Charge transfer with four strictly correlated electrons on 8 sites of a kagome lattice

A finite lattice model has four electrons, at most one per site. Along two unit vectors at 60°, the sites are A (1,0), B (0,1), C (1,1), D (2,1), E (3,1), F (1,2), G (0,3), H (1,3):

   A
  B C D E
     F
    G H

The Coulomb pair energy 60/r is rounded to w = 60, 35, 30, 23, 20 at squared distances r² = 1, 3, 4, 7, 9. For 0 ≤ x ≤ 0.8 the mean occupations are ρ = A 0.3, B 0.3, C 0.6, D 0.6, E 0.2 + x, F 1 − x, G 0.5, H 0.5. A plan is a mixture of configurations (lists of occupied sites) with these means, and V(x) is the least mean repulsion of any plan.

The pair energies are
   B  C  D  E  F  G  H
A 60 60 35 23 30 23 20
B    60 30 20 35 30 23
C       60 30 60 35 30
D          60 60 30 35
E             35 23 30
F                60 60
G                   60

Lower bounds. For a potential u on the sites, let c be the least of repulsion minus summed u over the 70 configurations. Averaging over a plan gives V(x) ≥ c + Σ u_i ρ_i(x), a line of slope u_E − u_F. Each u below is optimal at the stated x, and a configuration that attains c is in brackets.
1. At x = 0, u = (17, 22, 84, 62, 0, 89, 25, 25) has c = 260 − 215 = 45 (ACFH) and Σuρ = 213.3 − 89x, so V ≥ 258.3 − 89x.
2. At x = 0.8, u = (0, 0, 45, 50, 8, 50, 3, 8) has c = 193 − 61 = 132 (ACEH) and Σuρ = 114.1 − 42x, so V ≥ 246.1 − 42x.
3. Lines 1 and 2 cross at x ≈ 0.26, where u = (0, 3, 50, 50, 5, 55, 6, 8) has c = 238 − 111 = 127 (ADFG) and Σuρ = 123.9 − 50x, so V ≥ 250.9 − 50x.
4. Lines 1 and 3 cross at x ≈ 0.19, where u = (15, 18, 80, 60, 0, 85, 21, 23) has c = 260 − 203 = 57 (ACFH) and Σuρ = 200.9 − 85x, so V ≥ 257.9 − 85x.
5. Lines 2 and 3 cross at x = 0.6, where u = (0, 2, 47, 51, 9, 54, 7, 11) has c = 240 − 116 = 124 (ADFH) and Σuρ = 124.2 − 45x, so V ≥ 248.2 − 45x.
6. Lines 3 and 5 cross at x = 0.54, where u = (0, 3, 49, 50, 6, 55, 7, 9) has c = 238 − 112 = 126 (ADFG) and Σuρ = 124.5 − 49x, so V ≥ 250.5 − 49x.
7. Lines 5 and 6 cross at x ≈ 0.58, where u = (0, 3, 48, 51, 8, 55, 8, 11) has c = 240 − 117 = 123 (ADFH) and Σuρ = 126.4 − 47x, so V ≥ 249.4 − 47x.

Upper bounds. At both ends, and wherever the highest line changes, a plan attains it:
x = 0: 0.3 BDFH + 0.2 ACFH + 0.2 CDFG + 0.2 CEFG + 0.1 ADFG costs 0.3·243 + 0.2·260 + 0.2·305 + 0.2·243 + 0.1·238 = 258.3.
Lines 1 and 4, x = 0.4/4 = 0.1: 0.3 CEFG + 0.2 ADFG + 0.2 BDFH + 0.1 ACFH + 0.1 BCDH + 0.1 CDFH costs 0.3·243 + 0.2·238 + 0.2·243 + 0.1·260 + 0.1·238 + 0.1·305 = 249.4.
Lines 4 and 3, x = 7/35 = 0.2: 0.4 CEFG + 0.2 ADFH + 0.2 BCDH + 0.1 ADFG + 0.1 BDFH costs 0.4·243 + 0.2·240 + 0.2·238 + 0.1·238 + 0.1·243 = 240.9.
Lines 3 and 6, x = 0.4: 0.2 ADFH + 0.2 BCEH + 0.2 CDEG + 0.2 CEFG + 0.1 ADFG + 0.1 BDFH costs 0.2·240 + 0.2·193 + 0.2·238 + 0.2·243 + 0.1·238 + 0.1·243 = 230.9.
Lines 6 and 7, x = 1.1/2 = 0.55: 0.35 CDEG + 0.2 BCEH + 0.15 ADFH + 0.15 AEFG + 0.1 BDFH + 0.05 CEFH costs 0.35·238 + 0.2·193 + 0.15·240 + 0.15·194 + 0.1·243 + 0.05·245 = 223.55.
Lines 7 and 5, x = 1.2/2 = 0.6: 0.3 CDEG + 0.2 ADFH + 0.2 BCEH + 0.1 AEFG + 0.1 BDEG + 0.1 CEFH costs 0.3·238 + 0.2·240 + 0.2·193 + 0.1·194 + 0.1·193 + 0.1·245 = 221.2.
Lines 5 and 2, x = 2.1/3 = 0.7: 0.4 CDEG + 0.2 AEFH + 0.2 BCEH + 0.1 ADFH + 0.1 BDEG costs 0.4·238 + 0.2·198 + 0.2·193 + 0.1·240 + 0.1·193 = 216.7.
x = 0.8: 0.4 CDEG + 0.2 AEFH + 0.1 ACEH + 0.1 BCEH + 0.1 BDEG + 0.1 BDEH costs 0.4·238 + 0.2·198 + 0.1·193 + 0.1·193 + 0.1·193 + 0.1·198 = 212.5.
Mixing neighbouring plans attains it in between, so V is exact throughout. Its greatest sag below its end-to-end chord is 5.95, and relative to that the largest gap was 46% with 2 lines, 6.0% with 3, 5.0% with 4, 2.4% with 5 and 0.84% with 6.

At a kink two potentials are optimal, so their difference stops a combination of counts n from fluctuating:
x | slope | in every optimal plan
0.1 | −89 → −85 | 2n(E) + n(ADH) = 2
0.2 | −85 → −50 | 4n(E) + n(D) − 3n(CF) = −2, and also n(DE) = 1
0.4 | −50 → −49 | n(EGH) − n(C) = 1
0.55 | −49 → −47 | 2n(EH) + n(DG) − n(C) = 3
0.6 | −47 → −45 | 2n(E) + n(ADH) = 3
0.7 | −45 → −42 | 4n(A) + 3n(DE) + 2n(BC) + n(H) = 8, and also n(DEH) = 2
For any bias b between −85 and −50, V(x) − bx is least at x = 0.2.